An electron in a plane with charges 1 and −0.25 at a separation of 1: bounding the electron's mean position along the axis from both sides by a moment bootstrap

An electron moves in the xz plane around two fixed point charges on the z axis: A, of charge 1, at z = −0.5, and B, of charge −0.25, at z = 0.5. Its distances are a from A and b from B. E is the ground-state energy. In atomic units, without the constant Coulomb energy between A and B,
  H = −∇²/2 + V, with V = 1/(4b) − 1/a.
Take it as known from a trial state that E ≤ −1.73265. The trial state's other means are not bounds, however. The task is to bound the electron's mean position along the axis in the exact state, without a basis set.

The configurations are |a − b| ≤ 1 ≤ a + b. Let c = (a² + b² − 1)/(2ab), the cosine of the angle between the directions to A and B. The lowest state is unique and has no nodes, so it is a function of a and b. With Δ = ∇²,
  |∇a|² = 1, |∇b|² = 1, ∇a·∇b = c, Δa = 1/a, Δb = 1/b.
The quantity to bound is the mean of O = a²/2 − b²/2. In the trial state, which comes from a large variational calculation, this mean is about −0.538 (computed).

Let ψ be the lowest state, ⟨X⟩ the mean of X with weight |ψ|², and g = ∇ ln ψ. For any function f, ⟨f(H − E)⟩ = 0, which after integrating by parts reads
  ⟨f|g|²/2 + f(V − E) − Δf/4⟩ = 0.
For any vector field Y, integrating by parts gives
  ⟨Y·g + div Y/2⟩ = 0,
where div(h∇v) = ∇h·∇v + hΔv. Here Y and ∇f must stay bounded near the charges, have no jumps, and grow at most like a power, so that no boundary term is left. The bootstrap keeps a few of these identities, forgets that they come from a wave function, and allows any probability distribution of the configuration and of g that satisfies them. The bound is the most extreme mean of any allowed distribution. An identity that this distribution already satisfies can't improve it alone. One that it violates may not either, if other distributions tie with it. To prove a bound, add the identities with multipliers, so that f and Y become sums. Completing the square in g gives
  ⟨f(V − E) − Δf/4 + div Y/2 − |Y|²/(2f)⟩ ≤ 0, provided that f ≥ 0.
As f ≥ 0, this stays true with E raised to −1.73265. Call the function in these brackets U. Then if O + U ≥ C everywhere, ⟨O⟩ ≥ C, and if O − U ≤ C everywhere, ⟨O⟩ ≤ C. “Proved” means that this was verified rigorously for all configurations by Bernstein subdivision. Proved bounds are rounded outwards. Limits are for ε → 0⁺, and a vanishing probability can still add to a mean that is large there. The distributions are rounded, so they meet even the kept identities only to within about 3% of their terms.

Each round scans a list of 27 simple identities for single additions, taking each f with its matching Y. It also looks for groups, by adding all the identities up to some degree and, if they gain, dropping the least useful in turn. It sets aside additions that gain too little, are numerically doubtful, or would bring more than 6 new identities or 14 in all. Of the rest it keeps the one with the largest estimate of ln(old gap/new gap)/(n + 1), even if another has a better bound. Here n is the number of identities added, and the gap is to the trial state's mean of O. Any other additions shown are picked afterwards, and only if their bounds are worse and don't nearly tie. The tests on the distributions also come afterwards, and play no part in the choice.

First the lower bound. Start with (1), (2) and (3):
  (1) f = 1: ⟨|g|²⟩/2 + ⟨1/b⟩/4 − ⟨1/a⟩ − E = 0.
  (2) Y = ∇a: ⟨∇a·g⟩ + ⟨1/a⟩/2 = 0.
  (3) Y = ∇b: ⟨∇b·g⟩ + ⟨1/b⟩/2 = 0.
No bound is found with these alone, so the search first adds (4):
  (4) f = b: ⟨b|g|²⟩/2 − ⟨1/b⟩/4 + 1/4 − ⟨b/a⟩ − E⟨b⟩ = 0.
With f = 3.9 + 0.58b and Y = 9∇a − 0.23∇b, ⟨O⟩ ≥ −0.85 is proved.
The allowed distribution with the smallest ⟨O⟩ is about this one (computed), which no wave function has:
  probability 0.66 at a = 0.225, b = 1.225 (on the axis, on the side of A), with g = −1.95∇a + 0.05∇b
  probability 0.34 at a = 0.325, b = 0.675 (between A and B, on the side of A), with g = −2.1∇a + 0.054∇b
  probability 0.29ε at a = 1/ε, b = 1/ε + 1 (far away, on the axis, on the side of A), with g = 0

Round 1. Some of the candidate identities, tested on this distribution with E = −1.73265:
  (5) Y = a∇a: ⟨a∇a·g⟩ + 1 = 0.
    Here the left side is −0.52 + 1.00 ≈ 0.48.
  (6) Y = a∇b: ⟨a∇b·g⟩ + ⟨a/b⟩/2 + ⟨c⟩/2 = 0.
    Here the left side is −0.044 + 0.142 + 0.160 ≈ 0.258.
Adding identities to those kept so far would give (computed):
  (5): ⟨O⟩ ≥ −0.678
  (6): ⟨O⟩ ≥ −0.758
Keep (5). With f = 5.338 + 0.662b and Y = (12 + 0.44a)∇a − 0.27∇b, ⟨O⟩ ≥ −0.68 is proved.
The allowed distribution with the smallest ⟨O⟩ is about this one (computed), which no wave function has:
  probability 0.54 at a = 0.43, b = 1.43 (on the axis, on the side of A), with g = −1.94∇a + 0.043∇b
  probability 0.27 at a = 0.57, b = 0.77 (on the side of A), with g = −2.09∇a + 0.046∇b
  probability 0.19 at a = 0.38, b = 0.62 (between A and B, on the side of A), with g = −2.12∇a + 0.047∇b
  probability 1.8ε at a = ε, b = 1 + ε (at A), with g = −2∇a + 0.045∇b
  probability 0.12ε at a = 1/ε, b = 1/ε + 1 (far away, on the axis, on the side of A), with g = −0.665∇a

Round 2. Some of the candidate identities, tested on this distribution with E = −1.73265:
  (7) f = b³: ⟨b³|g|²⟩/2 − 9⟨b⟩/4 − ⟨b³/a⟩ + ⟨b²⟩/4 − E⟨b³⟩ = 0.
    Here the left side tends to +∞.
  (8) Y = b³∇a: ⟨b³∇a·g⟩ + ⟨b³/a⟩/2 + 3⟨b²c⟩/2 = 0.
    Here the left side tends to −∞.
  (9) Y = b³∇b: ⟨b³∇b·g⟩ + 2⟨b²⟩ = 0.
    Here the left side tends to −∞.
  (6) as above.
    Here the left side is −0.327 + 0.239 + 0.162 ≈ 0.074.
  (10) f = a: ⟨a|g|²⟩/2 − ⟨1/a⟩/4 − 1 + ⟨a/b⟩/4 − E⟨a⟩ = 0.
    Here the left side is 0.95 − 1.01 − 1.00 + 0.12 + 1.00 ≈ 0.06.
  (11) f = a²: ⟨a²|g|²⟩/2 − 1 + ⟨a²/b⟩/4 − ⟨a⟩ − E⟨a²⟩ = 0.
    Here the left side tends to +∞.
  (12) Y = a²∇a: ⟨a²∇a·g⟩ + 3⟨a⟩/2 = 0.
    Here the left side tends to −∞.
  (13) Y = a²∇b: ⟨a²∇b·g⟩ + ⟨a²/b⟩/2 + ⟨ac⟩ = 0.
    Here the left side tends to −∞.
  (14) Y = b∇b: ⟨b∇b·g⟩ + 1 = 0.
    Here the left side is −1.24 + 1.00 ≈ −0.24.
Adding identities to those kept so far would give (computed):
  (7), (8) and (9): ⟨O⟩ ≥ −0.602
  (6): ⟨O⟩ ≥ −0.663
  (6) and (10): ⟨O⟩ ≥ −0.660
  (11), (12) and (13): ⟨O⟩ ≥ −0.628
  (14): ⟨O⟩ ≥ −0.674
Keep (7), (8) and (9). Leaving one of them out would give, for example (computed):
  (7) and (9) alone: ⟨O⟩ ≥ −0.656
With f = 1.051 + 0.294b + 0.065b³ and Y = (2.69 + 0.27a + 0.13b³)∇a + (−0.07 − 0.01b³)∇b, ⟨O⟩ ≥ −0.605 is proved.
The allowed distribution with the smallest ⟨O⟩ is about this one (computed), which no wave function has:
  probability 0.639 at a = 0.44, b = 1.16 (on the side of A), with g = −2.02∇a + 0.057∇b
  probability 0.17 at a = 0.8, b = 1.8 (on the axis, on the side of A), with g = −1.87∇a + 0.065∇b
  probability 0.16 at a = 0.5, b = 0.5 (between A and B, in the midplane), with g = −2.36∇a + 0.059∇b
  probability 0.031 at a = 0.015, b = 0.985 (between A and B, on the side of A), with g = −2.01∇a + 0.057∇b
  probability 0.16ε³ at a = 1/ε, b = 1/ε + 1 (far away, on the axis, on the side of A), with g = −2∇a + 0.15∇b

Round 3. Some of the candidate identities, tested on this distribution with E = −1.73265:
  (15) Y = ab∇b: ⟨ab∇b·g⟩ + ⟨a⟩ + ⟨bc⟩/2 = 0.
    Here the left side is −0.674 + 0.498 + 0.293 ≈ 0.117.
  (12) as above.
    Here the left side is −0.539 + 0.746 ≈ 0.207.
  (16) Y = a³∇a: ⟨a³∇a·g⟩ + 2⟨a²⟩ = 0.
    Here the left side is −0.610 + 0.545 ≈ −0.065.
  (10) as above.
    Here the left side is 1.01 − 1.01 − 1.00 + 0.12 + 0.86 ≈ −0.02.
  (6) as above.
    Here the left side is −0.335 + 0.239 + 0.158 ≈ 0.062.
Adding identities to those kept so far would give (computed):
  (15): ⟨O⟩ ≥ −0.581
  (12): ⟨O⟩ ≥ −0.570
  (16): no gain (meaning under about 1% of what is left to gain)
  (6) and (10): ⟨O⟩ ≥ −0.593
Keep (12). With f = 1.425 + 0.3b + 0.083b³ and Y = (3.48 + 0.26a + 0.18a² + 0.136b³)∇a + (0.01b³ − 0.087)∇b, ⟨O⟩ ≥ −0.572 is proved.
The allowed distribution with the smallest ⟨O⟩ is about this one (computed), which no wave function has:
  probability 0.625 at a = 0.344, b = 1.14 (on the side of A), with g = −2.01∇a + 0.038∇b
  probability 0.17 at a = 0.435, b = 0.565 (between A and B, on the side of A), with g = −2.27∇a + 0.053∇b
  probability 0.14 at a = 1.03, b = 2.03 (on the axis, on the side of A), with g = −1.86∇a + 0.0012∇b
  probability 0.034 at a = 0.02, b = 0.98 (between A and B, on the side of A), with g = −2.01∇a + 0.043∇b
  probability 0.031 at a = 1.7, b = 0.7 (on the axis, on the side of B), with g = −2.7∇a + 0.05∇b

Round 4. Some of the candidate identities, tested on this distribution with E = −1.73265:
  (10) as above.
    Here the left side is 1.06 − 1.02 − 1.00 + 0.12 + 0.84 ≈ 0.00.
  (17) f = ab: ⟨ab|g|²⟩/2 − ⟨a/b⟩/4 − ⟨b/a⟩/4 + ⟨a⟩/4 − ⟨b⟩ − ⟨c⟩/2 − E⟨ab⟩ = 0.
    Here the left side is 1.23 − 0.12 − 1.06 + 0.12 − 1.15 − 0.15 + 1.07 ≈ −0.06.
  (18) Y = ab∇a: ⟨ab∇a·g⟩ + ⟨b⟩ + ⟨ac⟩/2 = 0.
    Here the left side is −1.23 + 1.15 + 0.12 ≈ 0.04.
  (19) Y = a³∇b: ⟨a³∇b·g⟩ + ⟨a³/b⟩/2 + 3⟨a²c⟩/2 = 0.
    Here the left side is −0.682 + 0.170 + 0.368 ≈ −0.144.
  (11) as above.
    Here the left side is 0.80 − 1.00 + 0.08 − 0.49 + 0.60 ≈ −0.01.
  (6) as above.
    Here the left side is −0.457 + 0.233 + 0.150 ≈ −0.074.
  (14) as above.
    Here the left side is −1.03 + 1.00 ≈ −0.03.
  (20) Y = b²∇a: ⟨b²∇a·g⟩ + ⟨b²/a⟩/2 + ⟨bc⟩ = 0.
    Here the left side is −2.92 + 2.34 + 0.56 ≈ −0.02.
Adding identities to those kept so far would give (computed):
  (6) and (10): ⟨O⟩ ≥ −0.564
  (10), (11), (17), (18) and (19): ⟨O⟩ ≥ −0.547
  (14): no gain
  (20): no gain
Keep (10), (11), (17), (18) and (19). Leaving one of them out would give, for example (computed):
  (10), (17), (18) and (19) alone: ⟨O⟩ ≥ −0.554
  (10), (11), (17) and (18) alone: ⟨O⟩ ≥ −0.559
With f = 2.0899 − 0.43a + 0.0386b − 0.44a² + 0.487ab + 0.1095b³ and Y = (4.36 − 1.047a − 0.51a² + ab + 0.145b³)∇a + (−0.1769 − 0.053a³ + 0.03b³)∇b, ⟨O⟩ ≥ −0.5473 is proved.

Now the upper bound. Start with (1), (2) and (3).
No bound is found with these alone, so the search first adds (11), (12) and (13).
With f = 2.998 + 0.22a² and Y = (6 + 0.2a²)∇a + (0.02 − 0.05a²)∇b, ⟨O⟩ ≤ −0.24 is proved.
The allowed distribution with the largest ⟨O⟩ is about this one (computed), which no wave function has:
  probability 0.659 at a = 0.39, b = 0.93 (on the side of A), with g = −1.99∇a − 0.0041∇b
  probability 0.16 at a = 1.03, b = 0.89 (on the side of B), with g = −1.92∇a + 0.01∇b
  probability 0.15 at a = 0.073, b = 1.073 (on the axis, on the side of A), with g = −2∇a − 0.0066∇b
  probability 0.031 at a = 2, b = 1 (on the axis, on the side of B), with g = −1.75∇a + 0.046∇b

Round 1. Some of the candidate identities, tested on this distribution with E = −1.73265:
  (6) as above.
    Here the left side is −0.286 + 0.267 + 0.135 ≈ 0.116.
  (21) Y = b∇a: ⟨b∇a·g⟩ + ⟨b/a⟩/2 + ⟨c⟩/2 = 0.
    Here the left side is −1.87 + 1.97 + 0.14 ≈ 0.24.
  (5) as above.
    Here the left side is −0.95 + 1.00 ≈ 0.05.
  (15) as above.
    Here the left side is −0.271 + 0.495 + 0.136 ≈ 0.360.
Adding identities to those kept so far would give (computed):
  (6): ⟨O⟩ ≤ −0.265
  (21): ⟨O⟩ ≤ −0.325
  (5): ⟨O⟩ ≤ −0.253
  (15): ⟨O⟩ ≤ −0.388
Keep (15). With f = 1.135 + 0.233a² and Y = (2.3 + 0.2a²)∇a + (0.07 − 0.4a² + 0.6ab)∇b, ⟨O⟩ ≤ −0.383 is proved.

Round 2. Some of the candidate identities:
  (22) f = b²: ⟨b²|g|²⟩/2 − 1 − ⟨b²/a⟩ + ⟨b⟩/4 − E⟨b²⟩ = 0.
  (23) Y = b²∇b: ⟨b²∇b·g⟩ + 3⟨b⟩/2 = 0.
Adding identities to those kept so far would give (computed):
  (6): ⟨O⟩ ≤ −0.429
  (14): ⟨O⟩ ≤ −0.433
  (4), (14) and (21): ⟨O⟩ ≤ −0.469
  (20), (22) and (23): ⟨O⟩ ≤ −0.456
  (5): no gain
Keep (4), (14) and (21). Leaving one of them out would give, for example (computed):
  (4) and (14) alone: ⟨O⟩ ≤ −0.447
  (4) and (21) alone: ⟨O⟩ ≤ −0.420
With f = 1.978 − 0.28b + 0.093a² and Y = (4.4 − b − 0.38a²)∇a + (−0.387 + 0.21b − 0.24a² + 0.78ab)∇b, ⟨O⟩ ≤ −0.467 is proved.
The allowed distribution with the largest ⟨O⟩ is about this one (computed), which no wave function has:
  probability 0.487 at a = 0.36, b = 1.36 (on the axis, on the side of A), with g = −1.86∇a − 0.15∇b
  probability 0.22 at a = 0.1, b = 0.9 (between A and B, on the side of A), with g = −2.02∇a + 0.075∇b
  probability 0.18 at a = 1.08, b = 0.76 (on the side of B), with g = −1.71∇a − 0.071∇b
  probability 0.094 at a = 0.4, b = 0.6 (between A and B, on the side of A), with g = −2.05∇a + 0.061∇b
  probability 0.01 at a = 2, b = 1 (on the axis, on the side of B), with g = −0.908∇a − 0.2∇b
  probability 0.009 at a = 2.4, b = 3.4 (on the axis, on the side of A), with g = 0.76∇a − 3.4∇b

Round 3. Some of the candidate identities, tested on this distribution with E = −1.73265:
  (22) as above.
    Here the left side is 2.81 − 1.00 − 4.51 + 0.27 + 2.31 ≈ −0.12.
  (20) as above.
    Here the left side is −2.72 + 2.26 + 0.51 ≈ 0.05.
  (10) as above.
    Here the left side is 0.87 − 0.99 − 1.00 + 0.12 + 0.82 ≈ −0.18.
  (5) as above.
    Here the left side is −0.90 + 1.00 ≈ 0.10.
  (6) as above.
    Here the left side is −0.471 + 0.249 + 0.137 ≈ −0.085.
  (23) as above.
    Here the left side is −1.74 + 1.64 ≈ −0.10.
Adding identities to those kept so far would give (computed):
  (20): ⟨O⟩ ≤ −0.474
  (5), (6) and (10): ⟨O⟩ ≤ −0.484
  (23): ⟨O⟩ ≤ −0.470
  (20), (22) and (23): ⟨O⟩ ≤ −0.492
Keep (20), (22) and (23). Leaving one of them out would give, for example (computed):
  (20) and (22) alone: ⟨O⟩ ≤ −0.477
  (22) and (23) alone: ⟨O⟩ ≤ −0.491
With f = 2.0638 − 0.2b + 0.23a² − 0.15b² and Y = (4.33 − b + 0.2a² + 0.1b²)∇a + (−0.49 + 0.5b − 0.17a² + 0.13ab − 0.14b²)∇b, ⟨O⟩ ≤ −0.49 is proved.
The allowed distribution with the largest ⟨O⟩ is about this one (computed), which no wave function has:
  probability 0.594 at a = 0.401, b = 1.291 (on the side of A), with g = −2.03∇a + 0.024∇b
  probability 0.14 at a = 0.5, b = 0.5 (between A and B, in the midplane), with g = −1.97∇a + 0.14∇b
  probability 0.13 at a = 0.062, b = 0.938 (between A and B, on the side of A), with g = −1.99∇a + 0.079∇b
  probability 0.13 at a = 1.13, b = 0.91 (on the side of B), with g = −1.83∇a + 0.11∇b
  probability 0.006 at a = 2.8, b = 3.8 (on the axis, on the side of A), with g = −3.76∇a + 0.6∇b

Round 4. Some of the candidate identities, tested on this distribution with E = −1.73265:
  (18) as above.
    Here the left side is −1.15 + 1.10 + 0.10 ≈ 0.05.
  (7) as above.
    Here the left side is 4.65 − 2.47 − 5.16 + 0.33 + 3.17 ≈ 0.52.
  (6) as above.
    Here the left side is −0.398 + 0.249 + 0.140 ≈ −0.009.
Adding identities to those kept so far would give (computed):
  (18): ⟨O⟩ ≤ −0.495
  (7): ⟨O⟩ ≤ −0.506
  (6): ⟨O⟩ ≤ −0.493
Keep (7). With f = 2.0975 + 0.4b + 0.271a² − 0.57b² + 0.05b³ and Y = (4.62 − 0.4b + 0.35a² − 0.26b²)∇a + (−0.259 + 0.16b − 0.18a² + 0.035ab − 0.07b²)∇b, ⟨O⟩ ≤ −0.504 is proved.

Together, −0.5473 ≤ ⟨O⟩ ≤ −0.504.